Raising a lower bound one Pauli string at a time: 6 electrons in 6 orbitals of thiozone

Thiozone (S₃, SMILES S=S=S, with its heavy atoms numbered from the left). It lies in the yz plane. Bond lengths in Å: S1–S2 1.93. We keep 6 electrons in 6 localized RHF/cc-pVDZ orbitals, and freeze the other 42. Filled in the mean field: 1 = s(S1), 2 = πx(S1–S2), 3 = p(S1). Empty: 4 = outer d(S1), 5 = outer hybrid(S1), 6 = outer hybrid′(S1). Outer orbitals lie beyond the valence shells.

We keep only the states in which each of the orbital pairs (1, 6), (2, 4) and (3, 5) holds one up and one down electron. Each electron is then a qubit, which is 0 in the first orbital of its pair and 1 in the second. Qubits 1, 2 and 3 are the pairs' up electrons, and 4, 5 and 6 their down electrons. Leaving out states can only raise the energy, so a lower bound for these qubits is not one for the whole active space. In Pauli strings, with rounded coefficients in millihartree and without its constant or any very small terms, H is defined as the average of this sum and its image under the exchange of qubits 1 ↔ 4, 2 ↔ 5 and 3 ↔ 6:
14 X1 − 1111 Z1 + 15 X2 − 956 Z2 + 36 X3 − 846 Z3 − 22 X1X2 + 11 X1Z2 + 12 Y1Y2 + 12 Z1X2 − 19 Z1Z2 − 31 X1X3 − 16 X1Z3 + 17 Y1Y3 − 10 Z1Z3 + 48 X1X4 − 30 X1Z4 + 19 Z1Z4 − 48 X1X5 − 9 X1Z5 + 10 Z1X5 − 14 Z1Z5 − 56 X1X6 + 30 X1Z6 + 38 Z1X6 − 15 Z1Z6 + 95 X2X3 − 17 X2Z3 − 29 Y2Y3 − 15 Z2X3 + 35 Z2Z3 + 53 X2X5 − 5 X2Z5 + 28 Z2Z5 + 73 X2X6 − 15 X2Z6 − 27 Z2X6 − 3 Z2Z6 + 85 X3X6 − 32 X3Z6 + 11 Z3Z6

E₀ is the lowest eigenvalue of this H. Its energy is linear in the moments, the expectation values of Pauli strings. As H is real, we can take the state to be real, so that strings with an odd number of Y's have moment zero. We also average the state over the exchange, so that a string and its image have the same moment. Minimizing ⟨H⟩ over all values of the moments that meet a chosen set of necessary conditions is a semidefinite program, and gives a lower bound (the moment or sum-of-squares hierarchy, or bootstrap).

The conditions that we impose are:
- Box bounds: every moment is within ±1.
- The square O†O has ⟨O†O⟩ ≥ 0 for every real combination O of the operators in a chosen basis, so that their moment matrix ⟨A†B⟩ is positive semidefinite. The basis can hold 1 and any string on one or two qubits, times i if it has an odd number of Y's. Products follow from X² = Y² = Z² = 1, XY = iZ, YZ = iX and ZX = iY. A moment enters the program when it first appears in H or in a condition, so a larger basis can bring new unknowns. So we test a candidate on the known part of its matrix, leaving out the operators whose products with it are new moments.

This H is small enough to diagonalize, so we do that first. To make a trial state, we take the main kets of the exact lowest state, and optimize and round their amplitudes. This trial state, which we don't normalize, gives an upper bound. Its kets give the qubits in order, with Z = 1 on 0 and Z = −1 on 1.
ψ = 500|000000⟩ − 24|001001⟩ − 16|011000⟩ − 16|000011⟩ − 13|010010⟩ − 10|100100⟩ − 8|001010⟩ − 8|010001⟩ + 6|001100⟩ + 6|100001⟩ + 5|101000⟩ + 5|010100⟩ + 5|100010⟩ + 5|000101⟩ + 3|110000⟩ + 3|000110⟩ + |011011⟩
Its energy is U ≈ −2894.424, and its correlation energy, counted from its first ket, is 13.4. By the gap we mean U minus the lower bound, and by a gain or loss a rise or fall of the lower bound. We also use E₀ to judge our progress and decide when to stop.

We start with these operators in the basis:
Basis: 1, X1, Z1, X2, Z2, X3, Z3, X4, Z4, X5, Z5, X6, Z6
The bound is then −3165.9.

At each step we look for single operators or small groups that would rule out the current minimizer, and shortlist them, mainly by cheap estimates that use ψ. We try each candidate by solving again, and keep the one that raises the bound most per operator. Those that we show or work through are picked afterwards: the winner, and a sample that favours large gains and violations. Choices are made before rounding, and ties or very near ties are broken arbitrarily. Gains, losses and computed bounds follow from the rounded gaps, so a very small gain or loss shows as zero. Moments, matrix entries, weights and other diagnostics are each rounded from unrounded values, so they can disagree in the last digits, or show as zero when small. Numbers are computed in floating point unless they are called proved. Proved bounds are rounded outwards, and the windows between them come from the printed numbers, as do percentages. By the minimizer we mean the optimal moments, taken near their analytic centre if they aren't unique.

The dual solution is a certificate: it writes ⟨H⟩ as the bound plus nonnegative terms, such as weighted squares. A term's slack is its value in ψ, so the slacks add up to the gap and show where the bound, or ψ, falls short. In a tight certificate, an operator's square can therefore have a large weight only if the operator nearly annihilates ψ. A certificate's split into squares isn't unique, so squares that we quote in different places can come from different splits. If a square averages to −v at the minimizer, forcing it up to zero should raise the bound by about kv²/2, where k is its stiffness. A new operator often gains more than that, since it allows other squares too. One extra solve gives the stiffness of every square: 1/k = gᵀ(∇²Φ)⁻¹g, where g is the gradient of that average with respect to the independent moments, and Φ = −μ Σ log det is the interior-point solver's barrier, summed over the blocks and scalar inequalities, at the central path's point with μ = gap/200. These estimates can be a poor guide, so we leave them out of a step's table, or its set of worked examples, if that has an estimate far above the gap.

Step 1. The gap is 271.5. We try 29 candidates, and show 14.
(a) The minimizer has ⟨Y1Y3⟩ = −1 (−0.02 in ψ; coefficient 17 in ⟨H⟩, counting every term with this moment), ⟨X1X3⟩ = −0.60 (0.02 in ψ; coefficient −31 in ⟨H⟩) and ⟨Z1Z3⟩ = 0.99. For O = iY4Z6 + 0.9 X4 + 0.9 X6,
⟨O†O⟩ = 2.62 − 1.8⟨Z1Z3⟩ + 1.8⟨Y1Y3⟩ + 1.62⟨X1X3⟩ = 2.62 − 1.78 − 1.80 − 0.97 = −1.93, against 0.82 in ψ.
Adding iY4Z6 would give the enlarged matrix the lowest eigenvalue −0.93, whose eigenvector's square has stiffness 360, which suggests a gain of 156. It gains 72.7.
(b) For O = iZ1Y3 + 0.9 X1 + 0.9 X3,
⟨O†O⟩ = 2.62 + 1.8⟨Y1Y3⟩ − 1.8⟨Z1Z3⟩ + 1.62⟨X1X3⟩ = 2.62 − 1.80 − 1.78 − 0.97 = −1.93, against 0.82 in ψ.
Adding iZ1Y3 would give eigenvalue −0.93 and stiffness 340, so we expect 147. It gains 96.1.
Gains from other candidates: iY1 and iY3 → 183.3; iY4 → 62.8; iY4 and iY6 → 183.3; iY6 → 89.0; iZ1Y2 → 67.8; iY1Z3 → 72.7; iY1Z6 → 55.2; iZ2Y6 → 73.7; iY3Z5 → 73.7; X3X6 → 56.5; iX4Y6 → 21.0; iZ4Y6 → 96.1.
We keep iZ1Y3. To see why iZ1Y3 and X3 go together, note that iZ1Y3|000000⟩ = −X3|000000⟩. So this ket of ψ is annihilated by iZ1Y3 + X3. Its square averages to 0.018 in ψ, against 1.0 for iZ1Y3 alone. The new certificate has iZ1Y3 in the square of X3 + 0.99 iZ1Y3 + 0.24 X6 + 0.24 X2 + …, with weight 164.

Step 2. The gap is 175.4. We try 29 candidates, and show 8.
Terms with most slack, taking at most one from each block: the square of X4 + 0.91 X1 − 0.85 X3 − 0.84 X2 + … with weight 24 has 69; 29(1 − ⟨Y2Y3⟩) has 27.
(a) The minimizer has ⟨Y1Y2⟩ = −1 (−0.01 in ψ; coefficient 12 in ⟨H⟩), ⟨X1X2⟩ = −0.95 (0.01 in ψ; coefficient −22 in ⟨H⟩) and ⟨Z1Z2⟩ = 1.00. For O = X1 + X2 + iZ1Y2,
⟨O†O⟩ = 3 + 2⟨X1X2⟩ + 2⟨Y1Y2⟩ − 2⟨Z1Z2⟩ = 3.00 − 1.90 − 2.00 − 2.00 = −2.90, against 1.0 in ψ.
Adding iZ1Y2 would give eigenvalue −1.1 and stiffness 240, so we expect 145. It gains 97.8.
(b) For O = X1 + X2 + iY1Z2,
⟨O†O⟩ = 3 + 2⟨X1X2⟩ − 2⟨Z1Z2⟩ + 2⟨Y1Y2⟩ = 3.00 − 1.90 − 2.00 − 2.00 = −2.90, against 1.0 in ψ.
Adding iY1Z2 would give eigenvalue −1.0 and stiffness 200, so we expect 100. It gains 83.7.
Gains from other candidates: iX1Y2 → 33.6; Y2Y3 → 28.6; iZ2Y3 → 35.7; iX2Y5 → 43.5; iY4Z5 → 81.4; iX5Y6 → 28.7.
We keep iZ1Y2. Note that iZ1Y2|000000⟩ = −X2|000000⟩. So this ket of ψ is annihilated by iZ1Y2 + X2. Its square averages to 0.011 in ψ, against 1.0 for iZ1Y2 alone. The new certificate has iZ1Y2 in the square of iZ1Y2 + 0.99 X2 − 0.2 Z2 − 0.08 iZ1Y3 + …, with weight 177, and its cross terms with iZ1Y2 supply all of the coefficient −29 of ⟨Y2Y3⟩ in ⟨H⟩.

In tables, O combines the new operators, and perhaps some already in the basis, so that its square has a negative average at the minimizer.

Step 3. The gap is 77.6. We try 29 candidates, and show 9.
Terms with most slack: the square of X4 + 0.97 X1 − 0.6 X3 − 0.51 X2 + … with weight 26 has 60.
The off-diagonal moments that lower the minimizer's energy most, relative to ψ, are ⟨X1X4⟩ = −0.78 (−0.04 in ψ; coefficient 48 in ⟨H⟩), ⟨X1X3⟩ = 0.36 (0.02 in ψ; coefficient −31 in ⟨H⟩), ⟨X3X6⟩ = −0.22 (−0.09 in ψ; coefficient 85 in ⟨H⟩) and ⟨X2X3⟩ = −0.16 (−0.06 in ψ; coefficient 95 in ⟨H⟩).
The minimizer has ⟨X1X4⟩ = −0.78 (−0.04 in ψ; coefficient 48 in ⟨H⟩) and ⟨Z1Z6⟩ = 1.00. For O = X1 + 0.8 iY1Z6 + 0.6 X4,
⟨O†O⟩ = 2 − 1.6⟨Z1Z6⟩ + 1.2⟨X1X4⟩ = 2.00 − 1.60 − 0.94 = −0.54, against 0.37 in ψ.
Adding iY1Z6 would bring in the new moment ⟨Y1Y6⟩. It gains 44.6.
Other candidates:
add | O | ⟨O†O⟩ | in ψ | gain
iY1 | X1 + 0.8 iY1 + 0.6 X4 | −0.52 | 0.36 | 51.9
iY3 | iZ1Y3 − 0.9 iY3 + 0.7 X1 + 0.5 X4 | −0.37 | 0.69 | 16.8
iY6 | X6 + 0.9 iY6 − 0.6 X4 − 0.5 X1 + 0.3 X3 | −0.31 | 0.59 | 16.8
iY1Z2 | X1 + 0.8 iY1Z2 + 0.6 X4 | −0.51 | 0.36 | 37.4
X1Z4 | X1 − 0.8 X1Z4 + 0.6 X4 | −0.52 | 0.36 | 13.8
iY1X4 | Z1 − 0.8 Z6 + 0.6 iY1X4 | −0.54 | 0.37 | 16.6
iY1Z5 | X1 + 0.8 iY1Z5 + 0.6 X4 | −0.53 | 0.36 | 47.2
iZ3Y4 | X4 + 0.8 iZ3Y4 + 0.6 X1 | −0.54 | 0.37 | 42.6
We keep iY1. Note that iY1|000000⟩ = −X1|000000⟩. So this ket of ψ is annihilated by iY1 + X1. Its square averages to 0.003 in ψ, against 1.0 for iY1 alone. The new certificate has iY1 in the square of X1 + 0.98 iY1 + 0.15 X4 + 0.19 + …, with weight 164.

Step 4. The gap is 25.69. We try 29 candidates, and show 7.
(a) The minimizer has ⟨X3X6⟩ = −0.23 (−0.09 in ψ; coefficient 85 in ⟨H⟩), ⟨X2X3⟩ = −0.17 (−0.06 in ψ; coefficient 95 in ⟨H⟩), ⟨Z3⟩ = 0.993 and ⟨X2X6⟩ = −0.02. For O = X3 + iY3 + 0.2 X2 + 0.2 X6,
⟨O†O⟩ = 2.08 − 2⟨Z3⟩ + 0.4⟨X2X3⟩ + 0.4⟨X3X6⟩ + 0.08⟨X2X6⟩ = 2.080 − 1.986 − 0.068 − 0.092 − 0.002 = −0.068, against 0.032 in ψ.
Adding iY3 would bring in the new moment ⟨Z1Y2Y3⟩, and give eigenvalue −0.048 and stiffness 8100, so we expect 9.3. It gains 18.12.
(b) The minimizer has ⟨Z1Z6⟩ = 0.996. For O = X3 + iY3Z4 + 0.2 X6,
⟨O†O⟩ = 2.04 − 2⟨Z1Z6⟩ + 0.4⟨X3X6⟩ = 2.040 − 1.992 − 0.092 = −0.044, against 0.020 in ψ.
Adding iY3Z4 would bring in the new moments ⟨Y1Y6⟩, ⟨Y1Y3Z4⟩ and ⟨Z1Y2Y3Z4⟩, and give eigenvalue −0.057 and stiffness 3300, so we expect 5.4. It gains 3.00.
Gains from other candidates: iY2 → 14.52; iY6 → 18.03; iY2Z4 → 2.55; iZ3Y4 → 0.65; X4X5 and Y4Y5 → 3.41.
We keep iY3. Note that iY3|000000⟩ = −X3|000000⟩. So this ket of ψ is annihilated by iY3 + X3. Its square averages to 0.015 in ψ, against 1.0 for iY3 alone. The new certificate has iY3 in the square of X3 + 0.97 iY3 + 0.11 X6 + 0.1 X2 + …, with weight 399.

Step 5. The gap is 7.57. We try 29 candidates, and show 11.
Terms with most slack: the square of X2 + 0.88 iZ1Y2 + 0.82 X3 − 0.78 X1 + … with weight 117 has 3.2.
(a) The minimizer has ⟨X2X5⟩ = −0.14 (−0.05 in ψ; coefficient 53 in ⟨H⟩), ⟨Y2Y3⟩ = 0.10 (0.07 in ψ; coefficient −29 in ⟨H⟩) and ⟨Z2⟩ = 0.997. For O = X2 + iY2 − 0.1 iY3 + 0.1 X5,
⟨O†O⟩ = 2.02 − 2⟨Z2⟩ + 0.2⟨X2X5⟩ − 0.2⟨Y2Y3⟩ = 2.020 − 1.994 − 0.028 − 0.020 = −0.022, against 0.0051 in ψ.
Adding iY2 would give eigenvalue −0.015 and stiffness 27000, so we expect 3.0. It gains 6.06.
(b) The minimizer has ⟨Z1Z5⟩ = 0.999 (0.995 in ψ). For O = X2 + iY2Z4 + 0.1 X5,
⟨O†O⟩ = 2.01 − 2⟨Z1Z5⟩ + 0.2⟨X2X5⟩ = 2.0100 − 1.9980 − 0.0280 = −0.0160, against 0.011 in ψ.
Adding iY2Z4 would bring in 4 new moments, and give eigenvalue −0.019 and stiffness 12000, so we expect 2.2. It gains 0.80.
Gains from other candidates: iY5 → 5.95; X1Z4 and iY1Z4 → 0.55; Z1Z4 → 0.42; iX2Y3 → 2.17; Y2Y3 → 2.05; Z3Z6 → 0.25; iX5Y6 → 2.17; iY5X6 → 1.70; Y5Y6 → 2.04.
We keep iY2. Note that iY2|000000⟩ = −X2|000000⟩. So this ket of ψ is annihilated by iY2 + X2. Its square averages to 0.008 in ψ, against 1.0 for iY2 alone. The new certificate has iY2 in the square of iY2 + X2 + 0.06 X5 − 0.04 iY3 + …, with weight 400, and its cross terms with iY2 supply all of the coefficient −29 of ⟨Y2Y3⟩ in ⟨H⟩.

Step 6. The gap is 1.512. We try 29 candidates, and show 11.
(a) The minimizer has ⟨Z2Z6⟩ = 0.9994 (0.989 in ψ) and ⟨X3X6⟩ = −0.102. For O = Z3 − Z5 + 0.1 iY3X6,
⟨O†O⟩ = 2.01 − 2⟨Z2Z6⟩ + 0.2⟨X3X6⟩ = 2.0100 − 1.9988 − 0.0204 = −0.0092, against 0.013 in ψ.
Adding iY3X6 would bring in 4 new moments, and give eigenvalue −0.0055 and stiffness 41000, so we expect 0.62. It gains 0.181.
(b) The minimizer has ⟨Z2Z3⟩ = 0.971 (0.992 in ψ), ⟨Z2⟩ = 0.9945, ⟨Z3⟩ = 0.9906 and ⟨Y2Y3⟩ = 0.075. For O = iY2 + 0.6 X2 − 0.4 iY2Z3 − 0.1 iY3,
⟨O†O⟩ = 1.53 − 1.2⟨Z2⟩ − 0.8⟨Z3⟩ − 0.2⟨Y2Y3⟩ + 0.48⟨Z2Z3⟩ = 1.5300 − 1.1934 − 0.7925 − 0.0150 + 0.4661 = −0.0048, against 0.0041 in ψ.
Adding iY2Z3 would bring in the new moment ⟨Y1Y2Z3⟩, and give eigenvalue −0.0068 and stiffness 58000, so we expect 1.3. It gains 0.733.
Gains from other candidates: X2Z3 → 0.493; Y2Y3 → 0.408; iZ2Y3 → 0.726; Z2Z3 → 0.527; iY2Z6 → 0.311; X3Z6 → 0.404; Z3Z6 → 0.302; X5X6 → 0.330; X5Z6 and iY5Z6 → 0.627.
We keep iY2Z3.

Step 7. The gap is 0.779. We try 29 candidates, and show 10.
The minimizer has ⟨Z2Z5⟩ = 0.981 (0.994 in ψ) and ⟨Z2⟩ = 0.9952. For O = Z2 + Z5 − Z2Z5 − 1,
⟨O†O⟩ = 4 + 4⟨Z2Z5⟩ − 8⟨Z2⟩ = 4.000 + 3.924 − 7.962 = −0.038, against 0.011 in ψ.
Adding Z2Z5 would bring in 6 new moments, and give eigenvalue −0.0095 and stiffness 29000, so we expect 1.3, except that a gain can't exceed the gap. It gains 0.205.
Gains from other candidates: iY2X3 → 0.082; X2X5 → 0.124; iY2Z6 → 0.042; X3X6 → 0.143; X3Z6 → 0.160; iY3Z6 → 0.032; Z3X6 and iZ3Y6 → 0.170; Z3Z6 → 0.121; iY5X6 → 0.076.
We keep Z2Z5.

Step 8. The gap is 0.574. We try 29 candidates, and show 7.
Terms with most slack: the square of X3 + 0.94 iY3 + 0.54 iY2 + 0.53 X2 + … with weight 68 has 0.30.
(a) The minimizer has ⟨Z1Z5⟩ = 0.99866 and ⟨X2X3⟩ = −0.060. For O = Z2 − Z4 + 0.06 iY2X3,
⟨O†O⟩ = 2.0036 − 2⟨Z1Z5⟩ + 0.12⟨X2X3⟩ = 2.00360 − 1.99732 − 0.00720 = −0.00092, against 0.0069 in ψ.
Adding iY2X3 would bring in the new moments ⟨Y1Y2X3⟩ and ⟨X2X3Z5⟩, and give eigenvalue −0.0019 and stiffness 23000, so we expect 0.042. It gains 0.037.
(b) The minimizer has ⟨Z3Z6⟩ = 0.970 (0.994 in ψ), ⟨Z3⟩ = 0.9917 and ⟨X3X6⟩ = −0.099. For O = X3 + 0.5 iY3 − 0.5 X3Z6 + 0.1 X6,
⟨O†O⟩ = 1.51 − 2⟨Z3⟩ + 0.2⟨X3X6⟩ + 0.5⟨Z3Z6⟩ = 1.5100 − 1.9834 − 0.0198 + 0.4850 = −0.0082, against 0.0036 in ψ.
Adding X3Z6 would bring in 11 new moments, and give eigenvalue −0.0062 and stiffness 14000, so we expect 0.27. It gains 0.129.
Gains from other candidates: iZ2Y3 and iY3Z4 → 0.032; Z2Z4 → 0.002; X3X6 → 0.104; iY3Z6 → 0.004; Z3Z6 → 0.070.
We keep X3Z6.

Step 9. The gap is 0.445. We try 29 candidates, and show 8.
The minimizer has ⟨Z1Z6⟩ = 0.9955 (0.991 in ψ), ⟨Y2Y3⟩ = 0.067 and ⟨X3X6⟩ = −0.094. For O = X3 + iY3Z4 + 0.1 X6 − 0.07 iY2Z3,
⟨O†O⟩ = 2.0149 − 2⟨Z1Z6⟩ + 0.2⟨X3X6⟩ − 0.14⟨Y2Y3⟩ = 2.0149 − 1.9910 − 0.0188 − 0.0094 = −0.0043, against 0.0042 in ψ.
Adding iY3Z4 would bring in 4 new moments, and give eigenvalue −0.0036 and stiffness 13000, so we expect 0.084. It gains 0.075.
Gains from other candidates: iY6 → 0.035; iX1Y4 → 0.021; iY2Z4 → 0.066; iY3Z6 → 0.033; Z3X6 → 0.042; X5Z6 → 0.020; iY5Z6 → 0.021.
We keep iY3Z4.

Step 10. The gap is 0.370. We try 30 candidates, and show 7.
Terms with most slack: the square of X3 + 0.62 iY2 + 0.59 X2 − 0.56 X1 + … with weight 66 has 0.16.
Off the diagonal, the energy is lowered most by ⟨X2X6⟩ = −0.0297 (−0.0268 in ψ; coefficient 73 in ⟨H⟩), ⟨X3Z6⟩ = 0.006 (0.000 in ψ; coefficient −32 in ⟨H⟩), ⟨X1X6⟩ = 0.0248 (0.0217 in ψ; coefficient −56 in ⟨H⟩) and ⟨X2X5⟩ = −0.0528 (−0.0496 in ψ; coefficient 53 in ⟨H⟩).
add | lowest eigenvector of the enlarged matrix | eigenvalue −v | eigenvector's square in ψ | k | kv²/2 | gain
iY1Z4 | 0.6 iY1 + 0.5 iY3 − 0.4 iY3Z4 − 0.3 iY1Z4 + … | −0.0011 | 0.00072 | 61000 | 0.037 | 0.036
X2Z6 | 0.6 X3 − 0.6 iY2 − 0.4 X2Z6 + 0.2 iY3 + … | −0.0024 | 0.0027 | 4900 | 0.014 | 0.032
X3X5, iX3Y5 | 0.6 Z6 + 0.5 X3X5 + 0.5 iX3Y5 − 0.3 Z5 + … | −0.036 | 0.0031 | 46 | 0.030 | 0.016
iY3Z6 | 0.8 X3Z6 + 0.5 iY3Z6 + 0.2 iY3 + 0.2 iZ1Y3 + … | −0.0045 | 0.0065 | 6700 | 0.068 | 0.028
Z3X6 | 0.6 X2 + 0.5 Z3X6 − 0.5 X6 − 0.2 X1 + … | −0.046 | 0.0016 | 130 | 0.14 | 0.033
iZ4Y5 | 0.5 X5 + 0.5 X3Z6 + 0.5 iZ4Y5 − 0.5 X3 + … | −0.032 | 0.0033 | 66 | 0.034 | 0.016
X5Z6 | 0.5 X3 + 0.5 X5Z6 − 0.5 X5 − 0.5 X3Z6 + … | −0.064 | 0.0014 | 17 | 0.035 | 0.017
We keep iY1Z4.

Steps 11 to 16, showing only what we keep:
step | gap | add | O | ⟨O†O⟩ | in ψ | gain
11 | 0.334 | Z3X6 | X2 + iY2 − 0.9 X6 + 0.9 Z3X6 | −0.11 | 0.010 | 0.037
12 | 0.297 | iY2Z4 | X2 + iY2Z4 − 0.3 iZ1Y3 − 0.25 X3 + 0.04 X5 | −0.0032 | 0.0037 | 0.034
13 | 0.263 | iY2Z6 | X2 + iY2Z6 − 0.65 iY3 − 0.6 X3 | −0.010 | 0.021 | 0.035
14 | 0.228 | iY6 | X1 + iY1 − 0.9 iY6 − 0.9 Z3X6 | −0.058 | 0.017 | 0.025
15 | 0.203 | X2Z5 | X2 + 0.72 iY2 − 0.28 X2Z5 + 0.05 X5 − 0.04 iY3 − 0.02 iY6 | −0.00026 | 0.00087 | 0.037
16 | 0.166 | iZ3Y4 | X2 − X2Z5 + 0.9 X4 + 0.9 iZ3Y4 | −0.085 | 0.021 | 0.031

With 16 operators added, the bound is −2894.559 and the gap is 0.135. We stop here, because little is left to gain in this way.

Putting every allowed operator into the basis would leave a gap of 0.089.

To see which of the first 15 choices still matter, we take each out of the final basis in turn:
operators | gain when added | loss if removed now
iZ1Y3 | 96.1 | 0.011
iZ1Y2 | 97.8 | 0.060
iY1 | 51.9 | 5.20
iY3 | 18.12 | 0.062
iY2 | 6.06 | 4.51
iY2Z3 | 0.733 | 0.361
Z2Z5 | 0.205 | 0.001
X3Z6 | 0.129 | 0.008
iY3Z4 | 0.075 | 0.028
iY1Z4 | 0.036 | 0.062
Z3X6 | 0.037 | 0.012
iY2Z4 | 0.034 | 0.038
iY2Z6 | 0.035 | 0.022
iY6 | 0.025 | 0.066
X2Z5 | 0.037 | 0.060

A cheaper search takes the candidate with the highest score per operator at each step, without trying the others. Let −v be the lowest eigenvalue that the candidate's block would have at the minimizer, and s the average in ψ of that eigenvector's square. From the same start, each score picks up to 13 operators, and stops sooner if it finds no candidate that fits. These are its picks, and the gap after each:
By the violation v: iY1Z3 → 198.8; iY2Z3 → 132.7; iY2X3 → 96.8; iY3X6 → 50.4; iX1Y3 → 27.93; iX3Y6 → 26.56; iZ2Y6 → 23.93; iZ1Y2 → 12.54; iY1 → 5.87; iZ1Y3 → 4.94; iY2Z4 → 4.46; iZ2Y4 → 4.42; Y1Y3 → 4.40.
By the relative violation v/(v + s): iY1Z3 → 198.8; Z1X5 → 196.2; iZ1Y2 → 121.6; Z4Z5 → 119.5; X3Z4 → 116.5; iZ1Y3 → 47.3; Z4Z6 → 42.8; X3X6 → 40.5; Z4X5 → 40.3; Z2X3 → 39.0; X4X5 → 38.9; iX3Y6 → 38.5; X1Z4 → 38.0.
By their product v²/(v + s): iX4Y5 and iY4X5 → 255.9; iX4Y6 → 197.6; iY4X6 → 174.8; iX3Y6 → 121.0; iX1Y4 → 80.5; iY5 → 15.50; iY3X6 → 13.40; X3Z5 → 12.25; X1Z5 → 10.75; X4Z5 → 10.68; X2Z5 → 10.62; Z3X4 → 9.60.
The search above left 0.228 after 13 operators.

The sum-of-squares certificate for the conditions that we chose, rounded to rational numbers and verified in exact arithmetic, proves E₀ ≥ −2894.559. These are some of its main squares:
weight | operator | slack
579 | iY1 + 0.98 X1 + 0.04 X4 − 0.04 X6 + … | 0.030
479 | X2 + 0.96 iY2 + 0.08 X3 + 0.06 X5 + … | 0.044
276 | X3 + 0.99 iY3 + 0.12 X6 − 0.07 iY2Z3 + … | 0.034
143 | X6 + 0.84 iY6 + 0.16 X3Z6 − 0.16 Z3X6 + … | 0.015
1.9 | iY3 − 0.85 iY3Z4 + 0.49 X3Z6 − 0.48 iY6 + … | 0.005
0.44 | iY3Z4 − 0.85 iY2 − 0.83 X2Z5 − 0.73 Z3X6 + … | 0.004

With the trial state, we have proved −2894.559 ≤ E₀ ≤ −2894.423, a window of 0.136, or 1.0% of ψ's correlation energy. Our earlier diagonalization gave E₀ ≈ −2894.513, so the lower bound is off by 0.046 and the upper by 0.090.